Where Temple's bound loses for ¹Σ⁺, ³Σ⁺ and ³Π in BeLiHe⁷⁺ (line with spacings R and 2R, R = 0.8 bohr)

Two electrons move in the continuum around fixed nuclei: Li, Be and He lie on a line in that order, with spacings R and 2R, where R = 0.8. In atomic units Ĥ = h₁ + h₂ + 1/r₁₂, with h = −∇²/2 − 3/r_Li − 4/r_Be − 2/r_He. Energies omit the nuclear repulsion, 12/0.8 + 8/1.6 + 6/2.4 = 22.5. The point group is C∞v, of whose rotations about the z axis only multiples of 45° are used to sort the states. In each of the sectors ¹Σ⁺ (totally symmetric), ³Σ⁺ and ³Π (transforming like x), the levels are E₀ ≤ E₁ ≤ …, with each multiplet counted once. How is a trial function's residual spread over kinetic energy, and what does weighting it gain?

Bounds are rounded outwards (lower ones and ρ down, upper ones up), and gaps and percentages come from the printed numbers. Gaps, w and w·m are rounded up, and shares of ‖r‖² down.

Certified lower bounds on the levels of h include −13.264 (1σ), −9.185 (2σ), −6.054 (3σ), −5.888 (1π), −4.747 (4σ), −3.933 (2π) and −3.199 (3π). Their sums bound the levels of Ĥ, as the repulsion is positive. Bazley's projection, 1/r₁₂ ≥ (Q r₁₂ Q)⁻¹ with Q spanned by the pairs of 38 orbitals, restores part of it:

sector | some low configurations without repulsion | Bazley's E₀ ≥ | Bazley's E₁ ≥
¹Σ⁺ | (1σ)² −26.528, 1σ 2σ −22.449, 1σ 3σ −19.318 | −24.499 | −20.783
³Σ⁺ | 1σ 2σ −22.449, 1σ 3σ −19.318, 1σ 4σ −18.011 | −21.296 | −18.592
³Π | 1σ 1π −19.152, 1σ 2π −17.197, 1σ 3π −16.463 | −18.101 | −16.487

For a normalized ψ of K symmetrized correlated Gaussians, λ = ⟨Ĥ⟩ is an upper bound and r = (Ĥ − λ)ψ is the residual. If λ < ρ ≤ E₁, then (Ĥ − E₀)(Ĥ − ρ) ≥ 0, which gives Temple's E₀ ≥ λ − ‖r‖²/(ρ − λ). Even with half its kinetic energy, h is certified to stay above −24. So with T the electrons' kinetic energy and any s > 0, Ĥ + c ≥ (T + s)/2 for c = 48 + s/2. Dividing the product by Ĥ + c discounts the residual's short wavelengths, and gives the weighted bound E₀ ≥ λ − μ(ρ + c)/(ρ − λ) for a certified μ ≥ 2⟨r|(T + s)⁻¹|r⟩. Both norms are rounded up far enough to cover the rounding of λ.

Both norms come from m(t) = ⟨r|exp(−tT)|r⟩, in which kinetic energies above about 1/t are damped: ‖r‖² = m(0), and μ must be at least 2∫exp(−st)m(t)dt over t > 0. That integrand is convex, so trapezoids overestimate it, and any μ ≥ Σ w·m will do. The weight w is exp(−st) times the lengths of the intervals beside t, with 2/s for the unbounded one. Each sector's first table has m for several bases, and that sum for the largest, all rounded up. Its second compares some smaller bases' gaps with their error, estimated by the height δ of their λ above the best one.

¹Σ⁺ has ρ = −20.783, s = 10 and c = 53:

t | m, K = 16 | m, K = 64 | m, K = 256 | w | w·m
0 | 38.3 | 5.99 | 1.02 | 2.00×10⁻⁷ | 2.04×10⁻⁷
2×10⁻⁷ | not computed | not computed | 0.102 | 1.00×10⁻⁶ | 1.02×10⁻⁷
1×10⁻⁶ | not computed | not computed | 0.0261 | 4.80×10⁻⁶ | 1.26×10⁻⁷
5×10⁻⁶ | not computed | 1.17 | 0.00826 | 1.90×10⁻⁵ | 1.57×10⁻⁷
2×10⁻⁵ | not computed | 0.521 | 0.00297 | 9.50×10⁻⁵ | 2.83×10⁻⁷
0.0001 | 10.5 | 0.153 | 0.000940 | 0.000480 | 4.52×10⁻⁷
0.0005 | 3.23 | 0.0407 | 0.000344 | 0.00190 | 6.54×10⁻⁷
0.002 | 0.984 | 0.0125 | 0.000134 | 0.00932 | 1.25×10⁻⁶
0.01 | 0.213 | 0.00292 | 3.08×10⁻⁵ | 0.0435 | 1.34×10⁻⁶
0.05 | 0.0336 | 0.000393 | 3.91×10⁻⁶ | 0.116 | 4.54×10⁻⁷
0.2 | 0.00429 | 5.32×10⁻⁵ | 3.96×10⁻⁷ | 0.0474 | 1.88×10⁻⁸

The sum is at most 5.05×10⁻⁶. With μ = 5.05×10⁻⁶ and λ = −24.3268624 the gap is 5.05×10⁻⁶·32.217/3.5438624 ≤ 0.0000460, against Temple's 1.02/3.5438624 ≤ 0.288. So E₀ ∈ [−24.3269084, −24.3268624].

K | λ | δ | ‖r‖² | μ | Temple gap/δ | weighted gap/δ
4 | −24.052 | 0.275 | 85.7 | 0.456 | 95 | 16
8 | −24.257 | 0.0699 | 58.4 | 0.144 | 240 | 19
16 | −24.310 | 0.0169 | 38.3 | 0.0377 | 643 | 20
32 | −24.3246 | 0.00226 | 14.5 | 0.00545 | 1812 | 22
64 | −24.32665 | 0.000212 | 5.99 | 0.000544 | 7973 | 23

³Σ⁺ has ρ = −18.592, s = 10 and c = 53:

t | m, K = 16 | m, K = 64 | m, K = 256 | w | w·m
0 | 36.9 | 6.45 | 1.11 | 1.00×10⁻⁶ | 1.11×10⁻⁶
1×10⁻⁶ | not computed | not computed | 0.0421 | 5.00×10⁻⁶ | 2.11×10⁻⁷
5×10⁻⁶ | not computed | 1.25 | 0.0130 | 1.90×10⁻⁵ | 2.47×10⁻⁷
2×10⁻⁵ | not computed | 0.435 | 0.00469 | 9.50×10⁻⁵ | 4.46×10⁻⁷
0.0001 | 11.1 | 0.153 | 0.00161 | 0.000480 | 7.73×10⁻⁷
0.0005 | 3.05 | 0.0519 | 0.000571 | 0.00190 | 1.09×10⁻⁶
0.002 | 1.01 | 0.0182 | 0.000206 | 0.00932 | 1.92×10⁻⁶
0.01 | 0.236 | 0.00434 | 4.00×10⁻⁵ | 0.0435 | 1.74×10⁻⁶
0.05 | 0.0325 | 0.000585 | 3.97×10⁻⁶ | 0.116 | 4.61×10⁻⁷
0.2 | 0.00399 | 6.65×10⁻⁵ | 3.37×10⁻⁷ | 0.0474 | 1.60×10⁻⁸

The sum is at most 8.02×10⁻⁶. With μ = 8.03×10⁻⁶ and λ = −21.264716 the gap is 8.03×10⁻⁶·34.408/2.672716 ≤ 0.000104, against Temple's 1.11/2.672716 ≤ 0.416. So E₀ ∈ [−21.264820, −21.264716].

K | λ | δ | ‖r‖² | μ | Temple gap/δ | weighted gap/δ
4 | −20.983 | 0.282 | 82.8 | 0.451 | 123 | 23
8 | −21.172 | 0.0927 | 55.8 | 0.155 | 233 | 22
16 | −21.247 | 0.0177 | 36.9 | 0.0386 | 785 | 28
32 | −21.2618 | 0.00292 | 14.4 | 0.00600 | 1847 | 26
64 | −21.26442 | 0.000296 | 6.45 | 0.000698 | 8154 | 30

³Π has ρ = −16.487, s = 10 and c = 53 (its Gaussians also reach ³Φ, which Bazley's bound puts above −15.174):

t | m, K = 16 | m, K = 64 | m, K = 256 | w | w·m
0 | 16.7 | 4.12 | 0.931 | 5.00×10⁻⁶ | 4.66×10⁻⁶
5×10⁻⁶ | not computed | not computed | 0.0411 | 2.00×10⁻⁵ | 8.22×10⁻⁷
2×10⁻⁵ | not computed | 0.485 | 0.0179 | 9.50×10⁻⁵ | 1.71×10⁻⁶
0.0001 | 3.28 | 0.172 | 0.00749 | 0.000480 | 3.60×10⁻⁶
0.0005 | 1.28 | 0.0574 | 0.00277 | 0.00190 | 5.27×10⁻⁶
0.002 | 0.579 | 0.0240 | 0.00106 | 0.00932 | 9.88×10⁻⁶
0.01 | 0.199 | 0.00668 | 0.000255 | 0.0435 | 1.11×10⁻⁵
0.05 | 0.0369 | 0.000952 | 3.45×10⁻⁵ | 0.116 | 4.01×10⁻⁶
0.2 | 0.00448 | 9.99×10⁻⁵ | 3.26×10⁻⁶ | 0.0474 | 1.55×10⁻⁷

The sum is at most 4.13×10⁻⁵. With μ = 4.13×10⁻⁵ and λ = −18.067122 the gap is 4.13×10⁻⁵·36.513/1.580122 ≤ 0.000955, against Temple's 0.931/1.580122 ≤ 0.590. So E₀ ∈ [−18.068077, −18.067122].

K | λ | δ | ‖r‖² | μ | Temple gap/δ | weighted gap/δ
1 | −16.653 | 1.41 | 66.7 | 1.85 | 285 | 289
2 | −17.557 | 0.510 | 69.8 | 0.669 | 128 | 45
4 | −17.859 | 0.208 | 51.7 | 0.285 | 181 | 36
8 | −18.008 | 0.0591 | 33.3 | 0.0920 | 370 | 37
16 | −18.053 | 0.0141 | 16.7 | 0.0242 | 756 | 40

At most 2.72 m(t) of ‖r‖² can lie at kinetic energies T < 1/t, so the rest lies higher. That share is shown for the largest basis, using a lower bound on its ‖r‖². The table also gives the factors by which the error and the two norms fall as K grows, and the enclosure's width relative to the ionization energy (the ion's ground energy, from a separate trial function, less this level's upper bound: −13.254 + 24.326 = 11.072 for ¹Σ⁺, −13.254 + 21.264 = 8.010 for ³Σ⁺, −13.254 + 18.067 = 4.813 for ³Π).

sector | share of ‖r‖² | K | δ falls by | μ by | ‖r‖² by | width | seconds for the largest basis
¹Σ⁺ | 1 − 2.72·0.102/1.01 ≥ 72% at T > 5000000 | 16 → 64 | 80 | 69 | 6.4 | 0.00042% | 25
³Σ⁺ | 1 − 2.72·0.0421/1.10 ≥ 89% at T > 1000000 | 16 → 64 | 60 | 55 | 5.7 | 0.0013% | 20
³Π | 1 − 2.72·0.0411/0.924 ≥ 87% at T > 200000 | 4 → 16 | 15 | 12 | 3.1 | 0.020% | 34